Ring puckering of 2-methylenethietane

Let x measure the puckering of the four-membered ring in 2-methylenethietane (SMILES C=C1CCS1), as mass-weighted distance from planarity along a relaxed path, in units of 1.9 √u Å. In cm⁻¹, on the whole line,

H = −4.67 d²/dx² + V, V = −79.2x² + 241.9x⁴.

V was fitted to MP2/def2-TZVP energies for |x| ≤ 1.3 (rms error 2 cm⁻¹); the rounded numbers define H. Bound the lowest even and odd levels, E₀ and E₁, and their difference δ. All claims are about this model, not about experiment.

Bounds, including derived ones and any figure marked "at most", are rounded outwards (lower ones down, upper ones up). Widths, ratios and the percentage come from the printed numbers.

V has minima of −6.48 at x = ±0.405, with harmonic quantum 54.40. A tangent to V as a function of x² is an oscillator that lies under it:

V ≈ −11.29 + 25.3008x² + 241.9(x² − 0.216)².

Dropping the last term gives E₀ ≥ −0.5, from −11.29 + √(4.67·25.3008). That falls short of the best upper bound below by 63% of the zero-point energy, 16.15. The tangent at x² = 0.35 gives E₁ ≥ 31.9, from −29.63 + 3√(4.67·90.13).

Bazley and Fox keep part of what was dropped: R² ≥ RPR for any projector P. For that take

V = −619.264 + 694.88x² + 241.9(x² − 1.6)².

Its oscillator has states |n⟩ at −619.264 + 56.9657(2n + 1), and R = x² − 1.6 has ⟨n|R|n⟩ = 0.04099(2n + 1) − 1.6 and ⟨n + 2|R|n⟩ = 0.04099√((n + 1)(n + 2)). The rest of V is 241.9R². With P on the first N states of a given parity, only finitely many levels move. For N = 1, R|0⟩ = −1.559|0⟩ + 0.05797|2⟩, so the even block is

[25.64, −21.86; −21.86, −333.62],

with lowest eigenvalue at least −335.0; the first unmoved even level is −106.6. The smaller of the two bounds E₀, and is still below the tangent bound. Upper ends in the table are Ritz values in the same N + 1 states.

N | E₀ | E₁ | δ | width/final δ | time
1 | [−335, 14] | [−223, 53] | [−237, 388] | 18 | 6 ms
2 | [−112, 11] | [−5, 46] | [−16, 158] | 4.9 | 7 ms
3 | [9.612, 9.682] | [45.248, 45.312] | [35.56, 35.70] | 0.0039 | 9 ms
4 | [9.653, 9.669] | [45.263, 45.305] | [35.594, 35.652] | 0.0016 | 7 ms
5 | [9.6674, 9.6688] | [45.3024, 45.3039] | [35.6336, 35.6365] | 8.1×10⁻⁵ | 8 ms
6 | [9.6687122, 9.6687184] | [45.303715, 45.303779] | [35.634996, 35.635067] | 2.0×10⁻⁶ | 10 ms

The two brackets separate at N = 3. At N = 3 the lower bound on E₀ is off by at most 0.057 and the upper one by at most 0.014. The last row also gives E₂ in [102.12554, 102.12637] and E₃ in [168.35979, 168.36042]. Since E₀ > V(0) = 0, proved from N = 3 on, the ground state of 2-methylenethietane has its density's maximum at planarity, despite the barrier of 6.48 cm⁻¹.

With the same V and other masses, and R chosen afresh for each:

change | kinetic coefficient | N | E₀ | δ | lower end/35.634996
D for H throughout | 3.26 | 6 | [6.57097, 6.57100] | [26.773, 26.774] | 0.751
T for H throughout | 2.55 | 7 | [4.88691, 4.88692] | [21.908, 21.909] | 0.615

Gaps and ratios use the printed bounds unless stated. Intermediate decimals and uncertified values are each rounded from full precision. The final bounds are the row N = 6, and the worked block is the row N = 1.